The hyperfine ground state of a donor with 17 nuclei

A spin 1/2, S₁, has H = Σ A S₁·I (model values, MHz) with 1 × ³¹P (I = 1/2, A = 40), 4 × ²⁹Si (I = 1/2, A = 24) and 12 × ²⁹Si (I = 1/2, A = 2). Bound the lowest energy E₀.

Bounds are rounded outwards (lower ones down, upper ones up), term by term in the sums for δ. Errors come from the printed bounds.

E₀ is at least the sum of the minima of H's parts, and for spins a ≤ b a dot product lies between −a(b+1) and ab. Nucleus by nucleus, E₀ ≥ −40×(1/2)×(1/2 + 1) − 4×24×(1/2)×(1/2 + 1) − 12×2×(1/2)×(1/2 + 1) = −120.

Call the groups' total spins S₂ to S₄. A star of bonds has no sign problem, so by Perron–Frobenius the ground state has each at its largest size, K = 1/2 for S₂, 4×1/2 = 2 for S₃ and 12×1/2 = 6 for S₄. Lieb–Mattis gives its total spin, S = |1/2 + 2 + 6 − 1/2| = 8. The collinear state gives E₀ ≤ −(1/2)×(40×1/2 + 24×2 + 2×6) = −40, and group by group E₀ ≥ −40×(1/2)×(1/2 + 1) − 24×(1/2)×(2 + 1) − 2×(1/2)×(6 + 1) = −73.

Slice the couplings into nested layers, each with one coupling to a sum of spins S(…):
  16 S₁·S₂ ≥ −16×(1/2)×(1/2 + 1) = −12
  22 S₁·S(2,3) ≥ −22×(1/2)×(5/2 + 1) = −38.5
  2 S₁·S(2,3,4) ≥ −2×(1/2)×(17/2 + 1) = −9.5
So E₀ ≥ −60.

For spin 1/2 and A > 0 the ground state has every group up and the central spin down, mixed with single flip-flops. Its energy is −ΣAK/2 − δ, where the secular equation reads δ = Σ A²K/(2ΣAK + 2δ − A). Here 2ΣAK = 160 and A²K = 40²×1/2 = 800, 24²×2 = 1152, 2²×6 = 24. The right side falls with δ, so upper and lower bounds alternate, starting from half the largest A:
  δ ≤ 20 gives δ ≥ 800/160 + 1152/176 + 24/198 ≥ 5 + 6.54 + 0.12 = 11.66
  δ ≥ 11.66 gives δ ≤ 800/143.32 + 1152/159.32 + 24/181.32 ≤ 5.59 + 7.24 + 0.14 = 12.97
  δ ≤ 12.97 gives δ ≥ 800/145.94 + 1152/161.94 + 24/183.94 ≥ 5.481 + 7.113 + 0.13 = 12.724
  δ ≥ 12.724 gives δ ≤ 800/145.448 + 1152/161.448 + 24/183.448 ≤ 5.501 + 7.136 + 0.131 = 12.768
So E₀ ≥ −(160/4 + 12.768) = −52.768, and E₀ ≤ −52.724.

From above, couple spins of sizes a and b to c (a ⊗ b → c), step by step. In a coupled state Sᵢ acts as gᵢS(X) (projection theorem), with g = 1 at first. Joining X to Y adds the energy G times the product S(X)·S(Y), where G = Σ A gᵢgⱼ over the bonds between them:
  Align S(2,3) to 5/2: g = 1/5 for spin 1/2 and 4/5 for spin 2.
  S₁ with S(2,3), 1/2 ⊗ 5/2 → 2: product (6 − 0.75 − 8.75)/2 = −1.75, G = 40×(1/5) + 24×(4/5) = 27.2, energy −47.6; g scales by (0.75 − 1.75)/6 = −1/6 and 7/6.
  S(1,2,3) with S₄, 2 ⊗ 6 → 8: product (72 − 6 − 42)/2 = 12, G = 2×(−1/6) = −1/3, energy −4.
So E₀ ≤ −47.6 − 4 = −51.6, with S = 8.

Diagonalizing 4 states certifies −52.7605 ≤ E₀ ≤ −52.7604 MHz. Measured from the upper end, and relative to the 12.7604 that it gains below the collinear state, the errors are 527% for nuclei, 159% for groups, 57% for layers, 0.060% for δ's lower bound on E₀ and 9.1% for the coupled state. At total Sᶻ = 8, ⟨Sᶻ⟩ ≈ −0.358 for S₁, 0.435 for S₂, 1.924 for S₃ and 5.999 for S₄.